Temple's bound for H₄³⁺ as a disphenoid

Nuclei 1,2 (charge 1) are at height z = 2, 2 from the z axis, at azimuths 0° and 180°; nuclei 3,4 (charge 1) are at height z = −2, 2 from the z axis, at azimuths 90° and 270°. They are held fixed. An electron in ℝ³, at distances r₁, …, r₄ from them, has H = −½Δ − 1/r₁ − 1/r₂ − 1/r₃ − 1/r₄ in atomic units. We enclose its ground energy E from a trial function's mean ⟨H⟩ and variance σ².

Bounds are rounded outwards (lower ones down, upper ones up), and gaps come from the printed numbers. Each basis's ⟨H⟩ and Eckart's numerator are rounded up, and ρ and Eckart's denominator down.

The point group D₂d makes all 4 sites equivalent. The distances, which the sums use unrounded, are
site | to 1 | to 2 | to 3 | to 4 | others' charge/distance, summed | ⟨H⟩ in its 1s orbital
1 | 0 | 4 | 4.90 | 4.90 | 0.658 | −1.16

The ground state has no node, so the group leaves it unchanged, and all trial functions below are invariant too. If ρ is at most the next level of that symmetry, then ⟨(H−E)(H−ρ)⟩ ≥ 0, so E ≥ ⟨H⟩ − σ²/(ρ − ⟨H⟩) once ⟨H⟩ < ρ. Birman–Schwinger with N Sturmian shells on each of the 4 sites and a bounded tail certifies these floors under the first three such levels:
N | lowest | second | third | time
2 | −2.01 | −1.23 | −1.15 | 10 ms
4 | −1.38 | −0.902 | −0.722 | 8 ms
6 | −1.30 | −0.790 | −0.669 | 10 ms
8 | −1.29 | −0.769 | −0.666 | 20 ms
12 | −1.28 | −0.760 | −0.665 | 0.1 s
19 | −1.272 | −0.7570 | −0.6640 | 3.3 s
So take ρ = −0.757.

As a first trial function u, add up
e^(−0.06rᵢ²) + 10e^(−0.3rᵢ²) + 10e^(−2rᵢ²) for i = 1–4.
With T = −½Δ and V = T − H, normalized u has ⟨T⟩ = 0.324, ⟨V⟩ = 1.547, ‖Tu‖² = 0.545, 2⟨Tu,Vu⟩ = 1.914 and ⟨V²⟩ = 3.083. So ⟨H⟩ is in [−1.224, −1.223] and σ² = ‖Hu‖² − ⟨H⟩² ≈ 0.545 − 1.914 + 3.083 − 1.496, from unrounded integrals, is at most 0.218, which gives E ≥ −1.224 − 0.218/0.466 ≥ −1.70.

Now give each site Gaussians with exponents 0.015×2.5ʲ, j = 0–31 for s, 1–10 for p, 1–6 for d and 2–4 for f, and keep their combinations of that symmetry; the interval integrals take 1.4 s. Temple uses the Ritz vector, and Lehmann's bound is Temple's maximized over the basis, which grows in j or in angular momentum, whichever gives the smaller σ². The split is the percentage of σ² within 0.15 of a site, from 0.15 to 1.5, and beyond 1.5 (uncertified).
basis | size | ⟨H⟩ | σ² ≤ | split | Temple | Lehmann | its gap/(−E)
s, j≤3 | 4 | −1.182 | 0.200 | 34/50/16 | −1.66 | −1.49 | 24%
sp, j≤3 | 10 | −1.223 | 0.163 | 39/52/9 | −1.58 | −1.37 | 12%
sp, j≤6 | 19 | −1.2662 | 0.157 | 85/13/2 | −1.575 | −1.352 | 6.8%
sp, j≤10 | 31 | −1.2681 | 0.0365 | 90/3/7 | −1.340 | −1.315 | 3.7%
sp, j≤15 | 36 | −1.2682 | 0.00694 | 50/12/38 | −1.282 | −1.279 | 0.85%
spd, j≤15 | 54 | −1.27037 | 0.00362 | 93/1/6 | −1.2775 | −1.2760 | 0.44%
spd, j≤20 | 59 | −1.270377 | 0.000627 | 60/8/32 | −1.27160 | −1.27137 | 0.078%
spd, j≤25 | 64 | −1.270377 | 0.000311 | 20/16/64 | −1.27099 | −1.27068 | 0.024%
spdf, j≤25 | 76 | −1.2704793 | 5.33×10⁻⁵ | 68/6/26 | −1.270584 | −1.270576 | 0.0076%
spdf, j≤31 | 82 | −1.2704793 | 2.12×10⁻⁵ | 19/14/67 | −1.270521 | −1.270512 | 0.0026%
In the last row Temple's bound is 2.12×10⁻⁵/0.513 ≈ 4.1×10⁻⁵ under ⟨H⟩, and beats the Sturmian floor −1.272.

Raising the top exponent from 13970 to 1.4×10⁶ divides σ² by 5.8 and lifts Temple's bound by 0.0059, while the unrounded ⟨H⟩ moves by 8×10⁻⁹. In the row sp, j≤6, Lehmann's vector cuts Temple's error, measured from −1.2704793, 3.7-fold although only 63% of it is the wanted state; 29% is the last row's second Ritz state, at −0.756.

Leaving out some of the 82 functions moves the two unrounded bounds as follows:
left out | ⟨H⟩ rises by | Lehmann falls by
j>10 | 8.6×10⁻⁶ | 0.0034
exponents up to 0.0375 | 7.5×10⁻⁷ | 9.8×10⁻⁷
p | 0.0096 | 0.0022
d | 0.0017 | 0.00062
f | 0.00010 | 8.3×10⁻⁵

With ρ = −1.23 from N = 2, Temple's last gap would be 0.00052 in place of 4.1×10⁻⁵. Ignoring symmetry, ρ couldn't exceed the first excited level, about −1.167 (uncertified), which would widen the gap at least 4.9-fold. Lehmann's method with two levels under ρ = −0.664 gives E ≥ −1.270501. Its floor for the second level of this symmetry, with the second Ritz value, puts that level in [−0.75653, −0.75589], which is [0.51394, 0.51462] above E. By Eckart's inequality, at most (⟨H⟩ − E)/(ρ − E) ≤ 2.2×10⁻⁵/0.513 ≤ 4.3×10⁻⁵ of the last Ritz vector's squared norm lies outside the true state. Altogether −1.270501 ≤ E ≤ −1.2704793.